An infinite flat honeycomb sheet of AlP, with a cell of 7.4 bohr and model ions

The sheet has two axes of 7.4 bohr at 120°, and each cell holds Al at (1/3, 2/3, 0) and P at (2/3, 1/3, 0), given as two fractions of those axes and a height z in bohr. The atoms are clamped model ions, with Z = 3, r_c = 1.15 for Al, and Z = 5, r_c = 0.9 for P. They repel as point charges, and attract an electron by −Z[erf(2r/r_c + 2) + erf(2r/r_c − 2)]/2r. Electrons, N = 8 per cell, move in all of three-dimensional space with kinetic energy p²/2 and repulsion 1/r (atomic units). Bound the ground-state energy per cell, e, in the limit of large periodic supercells.

Bounds are rounded outwards (lower ones down, upper ones up). Gaps and percentages come from the printed numbers.

From below. Replace the repulsion by erf(r/s)/r with s = 1.7, which is smaller and has a positive Fourier transform. Its energy then lies above its tangent at any reference charge (Onsager). Neutralize each ion by Gaussian clouds ∝ exp(−r²/w²), with the charges Al 3 (w = 2.5); P 5 (w = 1.7). The electrons become independent, and a cloud of charge q adds q erf(r/√(w² + s²))/r to its ion's potential, which makes it short-ranged:

r | 0.5 | 1 | 2 | 3 | 5
Al | 0.78 | 0.012 | −0.50 | −0.16 | −0.012
P | 1.3 | −0.90 | −0.60 | −0.13 | −0.0033

The constants per cell are −N/(s√π) = −2.655 for the electrons' self-energy, −6.085 for the clouds', and 0.893 from the leftover repulsions Σqq′ erfc(d/√(w² + w′² + s²))/d between sites at distance d. They come from these pairs, at unrounded d:

pair | d | number per cell | energy
Al–P | 4.272 | 3 | 0.858
Al–Al | 7.400 | 3 | 0.028
P–P | 7.400 | 3 | 0.004
Al–P | 8.545 | 3 | 0.003
others | – | – | 4×10⁻⁵

Neumann walls can only lower the levels, so cut space at a centred slab of thickness 12. Outside it the potential exceeds −0.0030, so nothing there lies below the Fermi level, −0.0924. Each screened ion's potential is negative from the walls on, so adding its mirror images lowers the potential inside and makes it periodic. Those bands are certified with 1485 cosine and plane waves, where a Schur complement for the others costs 0.0018, and on 100 k-points, where concavity in k costs 0.013. With both allowances they sum to at least −2.184, and the occupied ones, with all but the farthest waves' part of that complement, are:

band | parity | near k = 0 | sampled range | electrons | energy
1 | even in z | −0.546 | −0.546 to −0.503 | 2 | −1.037
2 | even in z | −0.137 | −0.304 to −0.137 | 2 | −0.526
3 | even in z | −0.137 | −0.233 to −0.137 | 2 | −0.368
4 | odd in z | −0.162 | −0.162 to −0.092 | 2 | −0.240
The energies total −2.171. Concavity, the farthest waves and rounding take off another 0.013.

From above. Take Bloch orbitals that vanish on the walls (1376 waves, periodic parts frozen around each of 36 k-points). Confining the electric field to the slab can only raise its energy (Thomson), which bounds the electrostatics by an Ewald sum over mirror images, whose cores only repel. The freezing damps exchange at separation r by no more than a factor 1 − (r/21)², and what lies beyond is negative and dropped.

trial state | kinetic | ions and Hartree ≤ | exchange ≤ | e ≤ | time
unpolarized | 3.001 | −8.899 | −2.084 | −7.98 | 20 s

The lower bound depends on the clouds as follows, each with its own s. The sums list the three constants in the order above, and gaps are relative to the trial state's exchange energy.

clouds | s | constants + bands | e ≥ | gap to −7.98, over 2.084 | time
points (w = 0) | 2.4 | −1.881 − 7.993 + 0.125 − 1.383 | −11.14 | 152% | 5 s
Al 3 (w = 2.5); P 5 (w = 1.7) | 1.7 | −2.655 − 6.085 + 0.893 − 2.184 | −10.04 | 99% | 5 s

At fixed clouds, s trades two losses, measured here in the best trial state: the dropped repulsion erfc(r/s)/r, mirror images included, and the energy of the density's fluctuations about its mean.

s | dropped repulsion | fluctuations | constants + bands | e ≥
0.77 | 0.175 | 3.93 | −5.862 − 6.991 + 0.571 − 0.447 | −12.73
1.2 | 0.431 | 1.99 | −3.761 − 6.609 + 0.687 − 0.918 | −10.61
1.7 | 0.870 | 1.09 | −2.655 − 6.085 + 0.893 − 2.184 | −10.04
2.1 | 1.32 | 0.734 | −2.149 − 5.653 + 1.117 − 3.513 | −10.20
2.5 | 1.83 | 0.522 | −1.805 − 5.239 + 1.395 − 4.975 | −10.63

The walls can also be moved in. The spreads are the electrons' uncertified rms z.

slab | potential outside ≥ | e ≥ (Neumann) | spread | e ≤ (Dirichlet) | spread
7 | −0.15 | −10.21 | some at the floor | −7.74 | 1.27
10 | −0.016 | −10.05 | 1.49 | −7.96 | 1.44
12 | −0.0030 | −10.04 | 1.48 | −7.98 | 1.48

So −10.04 ≤ e ≤ −7.98, a gap of 0.258 per electron. Per cell it is 99% of the trial exchange energy and 26% of the upper bound's size. Narrowing the slab to 7 costs 0.17 below and 0.24 above, and there the proved floor outside, which is not sharp, limits the Fermi level. At s = 1.7 the two losses make up 42.2% and 52.9% of the gap, and the band sum's allowances 0.7%, which leaves 4.2% for the rest.